Ground-state bootstrap of two coupled Kerr oscillators with two-photon driving

Bosonic modes a and b have, with no cut-off on the number of quanta,
  H = a†²a² + 2a†a − 2(a†² + a²) + b†²b² + 2b†b − 2(b†² + b²) − 0.25(a†²b² + b†²a²).
Bound its lowest eigenvalue E₀ on both sides.

Bounds, including derived ones, are rounded outwards (lower ones down, upper ones up). Widths and growth factors come from the printed numbers, and keep two significant digits.

Means are taken in a ground state, averaged over b → −b, a → −a, (a, b) → (b, a) and complex conjugation, so they are real. The equations of motion are
  [a, H] = 2a†a² − 0.5a†b² − 4a† + 2a
  [b, H] = −0.5b†a² + 2b†b² − 4b† + 2b
Stationarity, ⟨[O, H]⟩ = 0, gives
  O = a²: 4⟨a†a³⟩ − ⟨a†ab²⟩ + 6⟨a²⟩ − 8⟨a†a⟩ − 0.5⟨b²⟩ − 4 = 0
  O = b²: −⟨b†a²b⟩ + 4⟨b†b³⟩ − 0.5⟨a²⟩ + 6⟨b²⟩ − 8⟨b†b⟩ − 4 = 0
No operator lowers the ground energy, so ⟨O†[H, O]⟩ ≥ 0:
  O = a: −2⟨a†²a²⟩ + 0.5⟨b†²a²⟩ + 4⟨a²⟩ − 2⟨a†a⟩ ≥ 0
  O = a†: 2⟨a†²a²⟩ − 0.5⟨b†²a²⟩ − 4⟨a²⟩ + 6⟨a†a⟩ + 2 ≥ 0
  O = a†a: ⟨b†²a²⟩ + 8⟨a²⟩ ≥ 0
  O = a†b: 0.5⟨a†b†²a³⟩ + 2⟨a†²b†a²b⟩ − 0.5⟨b†³a²b⟩ − 2⟨a†b†²ab²⟩ − 4⟨b†a²b⟩ + 0.5⟨b†²a²⟩ + 4⟨a†ab²⟩ + 4⟨a†b†ab⟩ − 2⟨b†²b²⟩ + 4⟨b²⟩ ≥ 0

For a short certificate, H equals −4.4 + Σ v†Gv, where the positive pivots of G's Gaussian elimination show that it is a sum of squares:
  v = (b², a², 1), G = [1, −0.25, −1.06; −0.25, 1, −1.06; −1.06, −1.06, 3.06], pivots ≈ 1.0, 0.94, 0.064
    v†Gv = a†²a² − 0.25(a†²b² + b†²a²) + b†²b² − 1.06(a†² + a²) − 1.06(b†² + b²) + 3.06
  v = (a, a†), G = [1.33, −0.94; −0.94, 0.67], pivots ≈ 1.3, 0.0056
    v†Gv = −0.94(a†² + a²) + 2a†a + 0.67
  v = (b, b†), G = [1.33, −0.94; −0.94, 0.67], pivots ≈ 1.3, 0.0056
    v†Gv = −0.94(b†² + b²) + 2b†b + 0.67
So E₀ ≥ −4.4.

By themselves, squares O†O with O above degree 2 add nothing, since their leading terms can't cancel. They count in the rows that impose both ⟨O†O⟩ ≥ 0 and ⟨O†[H, O]⟩ ≥ 0. The table has the least and greatest ⟨H⟩ that the constraints allow, for all O up to a degree, from exactly checked semidefinite duals. The width between them is relative to 1.07, the best upper bound's gain over the best coherent state, whose energy is about −2.667.

constraints | free moments | lower | upper | width | seconds
squares only | 9 | −4.314 | none | — | 0.04
both, degree 2 | 13 | −4.314 | −2.664 | 1.5 | 0.1
both, degree 3 | 27 | −3.7449 | −3.374 | 0.35 | 0.2
both, degree 4 | 45 | −3.741534 | −3.7393 | 0.0021 | 0.8
both, degree 5 | 72 | −3.74150636 | −3.74150633 | 2.8×10⁻⁸ | 3

A trial state with 30 oscillator states a mode gives E₀ ≤ −3.74150635. With constraints left out at degree 4, each bound's distance from the opposite end of the best interval, [−3.74150636, −3.74150635], grows by the factor in brackets:

restriction | lower | upper
O above degree 2 only annihilates | −3.989 (×9000) | −3.130 (×280)
O above degree 2 has at most one creation operator | −3.7432 (×61) | −3.525 (×98)
no O above degree 2 mixes modes | −3.7474 (×210) | −3.389 (×160)
⟨O†[H, O]⟩ ≥ 0 only to degree 3, stationarity kept | −3.741537 (×1.1) | −3.7393 (×1.0)
⟨O†O⟩ only to degree 3 | −3.74195 (×16) | −3.451 (×130)

With ⟨H⟩ at most the trial state's energy, the constraints bound other means, beside uncertified values.

mean of | certified at degree 4 | an optimum with squares only
a†a | [0.85859, 0.85864] | 1.00
a†²a² | [1.47236, 1.47242] | 1.99
a†² + a² | [2.35353, 2.35359] | 2.82
a†b†ab | [0.81295, 0.81316] | 1.51

The best coherent state, rounded to a = 1.2 and b = 1.2, gives E₀ ≤ −2.649. On the Fock states |0, 0⟩, |0, 2⟩, |0, 4⟩, |2, 0⟩, |2, 2⟩,
  H = [0, −2√2, 0, −2√2, 0; −2√2, 6, −4√3, −0.5, −2√2; 0, −4√3, 20, 0, −0.5√6; −2√2, −0.5, 0, 6, −2√2; 0, −2√2, −0.5√6, −2√2, 12],
and the vector (1, 0.55, 0.18, 0.42, 0.2) gives E₀ ≤ −2.75. The ratio ⟨a†²a²⟩/⟨a†a⟩² is in [1.9970, 1.9974], so the quanta are bunched. The variance of i(a† − a) is in [0.3635, 0.3638], below the vacuum's 1. The covariance of a†a and b†b is positive, in [0.07568, 0.07599].